A sum of squares for two coupled anharmonic coordinates

(a) A particle in two dimensions has H = −∇² + V with V = 9x⁴ + x²y² + 9x² + 2y² (ħ²/2m = 1). E₀ is its lowest energy. Enclose E₀ between a sum of squares and a Gaussian.
(b) As in (a), with V = 9x⁴ + x²y² + 9x² + 4y².

Bounds are rounded outwards (lower ones down, upper ones up). Gaps and percentages come from the rounded numbers as printed.

(a) For any real vector field W, H = ΣAᵢ†Aᵢ + U with Aᵢ = ∂ᵢ + Wᵢ and U = V + div W − |W|². So E₀ ≥ min U.

W = (4x/3, 4y/3) has div W = 8/3 and |W|² = 16x²/9 + 16y²/9, so
  U = 9x⁴ + x²y² + 65x²/9 + 2y²/9 + 8/3
and E₀ ≥ 8/3 > 2.666.

W = (7x/2, 7y/5) has div W = 49/10 and |W|² = 49x²/4 + 49y²/25, so
  U = 9x⁴ + x²y² − 13x²/4 + y²/25 + 49/10
    = 9(x² − 3/16)² + x²y² + x²/8 + y²/25 + 5867/1280
and E₀ ≥ 5867/1280 > 4.583.

Upper bound. Let ψ² be Gaussian with variances (α, β) and mean 0, so that its kinetic energy is 1/(4α) + 1/(4β). Here ⟨V⟩ = 27α² + αβ + 9α + 2β. With α = 1/8 and β = 1/3, E₀ ≤ (2 + 3/4) + (27/64 + 1/24 + 9/8 + 2/3) = 961/192 < 5.006.

So 4.583 ≤ E₀ ≤ 5.006, a gap of 8.5% of the zero-point energy. Numerically (uncertified) E₀ ≈ 4.9924. On the same scale the lower bounds 2.666 and 4.583 miss it by 47% and 8.2%, and the upper by 0.27%.

(b) W = (2x, 2y) has div W = 4 and |W|² = 4x² + 4y², so
  U = 9x⁴ + x²y² + 5x² + 4
and E₀ ≥ 4.

W = (7x/2, 2y) has div W = 11/2 and |W|² = 49x²/4 + 4y², so
  U = 9x⁴ + x²y² − 13x²/4 + 11/2
    = 9(x² − 13/72)² + x²y² + 2999/576
and E₀ ≥ 2999/576 > 5.206.

Upper bound. Here ⟨V⟩ = 27α² + αβ + 9α + 4β. With α = 1/8 and β = 1/4, E₀ ≤ (2 + 1) + (27/64 + 1/32 + 9/8 + 1) = 357/64 < 5.579.

So 5.206 ≤ E₀ ≤ 5.579, a gap of 6.7% of the zero-point energy. Numerically (uncertified) E₀ ≈ 5.5657. On the same scale the lower bounds 4.000 and 5.206 miss it by 28% and 6.5%, and the upper by 0.24%.